Keeping one direction of a positive remainder for a linear potential in two dimensions

(a) A particle in two dimensions has H = −∇² + V with V = r/4 (ħ²/2m = 1). E₀ is its lowest energy with angular momentum ℓ = 1. Compare V with a solvable potential, then improve that bound by the Cauchy–Schwarz inequality.
(b) As in (a), with ℓ = 2.
(c) As in (a), with ℓ = 3.

Bounds are rounded outwards (lower ones down, upper ones up). Percentages come from the rounded numbers as printed.

(a) Writing ψ = re^(iθ)f(r) makes f a radial function in 4 dimensions, with ∇²f = f″ + 3f′/r and weight r³.

With the Coulomb potential V₀ = −3/(2r), H₀ has levels eₙ = −9/(4(2n + 3)²). It has φ = e^(−r/2) at energy e₀ = −1/4 and a gap Δ = 4/25 above it. The remainder P = V − V₀ − 6/5 is nonnegative,
  r(V − V₀ − 6/5) = r²/4 − 6r/5 + 3/2 = (1/4)(r − 12/5)² + 3/50 ≥ 0
and dropping it gives E₀ ≥ −1/4 + 6/5 = 19/20.

Keep instead P ≥ |Pφ⟩⟨Pφ|/⟨P⟩ and H₀ ≥ e₀ + Δ(1 − |φ⟩⟨φ|). Their sum exceeds e₀ by at least the lower eigenvalue δ of a 2 × 2 matrix on the span of φ and Pφ, with trace Δ + ⟨P²⟩/⟨P⟩ and determinant Δ⟨P⟩. Averaging over the normalized φ², ⟨rⁿ⁺¹⟩/⟨rⁿ⟩ = n + 4, so ⟨1/r²⟩ = 1/6, ⟨1/r⟩ = 1/3, ⟨r⟩ = 4 and ⟨r²⟩ = 20. Then
  ⟨P⟩ = ⟨r/4 − 6/5 + 3/(2r)⟩ = 1 − 6/5 + 1/2 = 3/10
  ⟨P²⟩ = ⟨r²/16 − 3r/5 + 219/100 − 18/(5r) + 9/(4r²)⟩ = 5/4 − 12/5 + 219/100 − 6/5 + 3/8 = 43/200
  trace = 4/25 + (43/200)/(3/10) = 263/300 and determinant = 6/125
so E₀ ≥ 19/20 + δ = 19/20 + 263/600 − √((263/600)² − 6/125) > 1.008. From above, φ itself gives E₀ ≤ 19/20 + 3/10 = 5/4 = 1.25.

The state f = e^(−a²r²/2) has ⟨rⁿ⁺²⟩/⟨rⁿ⟩ = (n + 4)/(2a²) and ⟨r⟩ = 3√π/(4a), and kinetic energy 2a². So ⟨H⟩ = 2a² + 3√π/(16a), which has a minimum near a = 0.436, and a = 2/5 gives E₀ ≤ 8/25 + 15√π/32 < 1.151.

So 1.008 ≤ E₀ ≤ 1.151, a gap of 13% of the height above the bottom of the well. Numerically (uncertified) E₀ ≈ 1.1398. On the same scale the lower bounds 0.950 and 1.008 miss it by 17% and 12%, and the upper bounds 1.250 and 1.151 by 9.7% and 0.98%. The projection recovers 31% of what dropping P lost. Temple's inequality can't use this φ and this gap, because ⟨P⟩ ≥ Δ.

(b) Writing ψ = r²e^(2iθ)f(r) makes f a radial function in 6 dimensions, with ∇²f = f″ + 5f′/r and weight r⁵.

With the Coulomb potential V₀ = −15/(4r), H₀ has levels eₙ = −225/(16(2n + 5)²). It has φ = e^(−3r/4) at energy e₀ = −9/16 and a gap Δ = 27/98 above it. The remainder P = V − V₀ − 15/8 is nonnegative,
  r(V − V₀ − 15/8) = r²/4 − 15r/8 + 15/4 = (15/64)(r − 4)² + r²/64 ≥ 0
and dropping it gives E₀ ≥ −9/16 + 15/8 = 21/16.

Averaging over the normalized φ², ⟨rⁿ⁺¹⟩/⟨rⁿ⟩ = 2(n + 6)/3, so ⟨1/r²⟩ = 9/80, ⟨1/r⟩ = 3/10, ⟨r⟩ = 4 and ⟨r²⟩ = 56/3. Then
  ⟨P⟩ = ⟨r/4 − 15/8 + 15/(4r)⟩ = 1 − 15/8 + 9/8 = 1/4
  ⟨P²⟩ = ⟨r²/16 − 15r/16 + 345/64 − 225/(16r) + 225/(16r²)⟩ = 7/6 − 15/4 + 345/64 − 135/32 + 405/256 = 131/768
  trace = 27/98 + (131/768)/(1/4) = 9011/9408 and determinant = 27/392
so E₀ ≥ 21/16 + δ = 21/16 + 9011/18816 − √((9011/18816)² − 27/392) > 1.3908. From above, φ itself gives E₀ ≤ 21/16 + 1/4 = 25/16 = 1.5625.

The state f = e^(−a²r²/2) has ⟨rⁿ⁺²⟩/⟨rⁿ⟩ = (n + 6)/(2a²) and ⟨r⟩ = 15√π/(16a), and kinetic energy 3a². So ⟨H⟩ = 3a² + 15√π/(64a), which has a minimum near a = 0.411, and a = 2/5 gives E₀ ≤ 12/25 + 75√π/128 < 1.5186.

So 1.3908 ≤ E₀ ≤ 1.5186, a gap of 8.4% of the height above the bottom of the well. Numerically (uncertified) E₀ ≈ 1.51498. On the same scale the lower bounds 1.3125 and 1.3908 miss it by 13% and 8.2%, and the upper bounds 1.5625 and 1.5186 by 3.1% and 0.24%. The projection recovers 39% of what dropping P lost.

(c) Writing ψ = r³e^(3iθ)f(r) makes f a radial function in 8 dimensions, with ∇²f = f″ + 7f′/r and weight r⁷.

With the Coulomb potential V₀ = −21/(4r), H₀ has levels eₙ = −441/(16(2n + 7)²). It has φ = e^(−3r/4) at energy e₀ = −9/16 and a gap Δ = 2/9 above it. The remainder P = V − V₀ − 9/4 is nonnegative,
  r(V − V₀ − 9/4) = r²/4 − 9r/4 + 21/4 = (1/4)(r − 9/2)² + 3/16 ≥ 0
and dropping it gives E₀ ≥ −9/16 + 9/4 = 27/16.

Averaging over the normalized φ², ⟨rⁿ⁺¹⟩/⟨rⁿ⟩ = 2(n + 8)/3, so ⟨1/r²⟩ = 3/56, ⟨1/r⟩ = 3/14, ⟨r⟩ = 16/3 and ⟨r²⟩ = 32. Then
  ⟨P⟩ = ⟨r/4 − 9/4 + 21/(4r)⟩ = 4/3 − 9/4 + 9/8 = 5/24
  ⟨P²⟩ = ⟨r²/16 − 9r/8 + 123/16 − 189/(8r) + 441/(16r²)⟩ = 2 − 6 + 123/16 − 81/16 + 189/128 = 13/128
  trace = 2/9 + (13/128)/(5/24) = 511/720 and determinant = 5/108
so E₀ ≥ 27/16 + δ = 27/16 + 511/1440 − √((511/1440)² − 5/108) > 1.7601. From above, φ itself gives E₀ ≤ 27/16 + 5/24 = 91/48 < 1.8959.

The state f = e^(−a²r²/2) has ⟨rⁿ⁺²⟩/⟨rⁿ⟩ = (n + 8)/(2a²) and ⟨r⟩ = 35√π/(32a), and kinetic energy 4a². So ⟨H⟩ = 4a² + 35√π/(128a), which has a minimum near a = 0.393, and a = 2/5 gives E₀ ≤ 16/25 + 175√π/256 < 1.8517.

So 1.7601 ≤ E₀ ≤ 1.8517, a gap of 5.0% of the height above the bottom of the well. Numerically (uncertified) E₀ ≈ 1.84859. On the same scale the lower bounds 1.6875 and 1.7601 miss it by 8.7% and 4.8%, and the upper bounds 1.8959 and 1.8517 by 2.6% and 0.17%. The projection recovers 45% of what dropping P lost.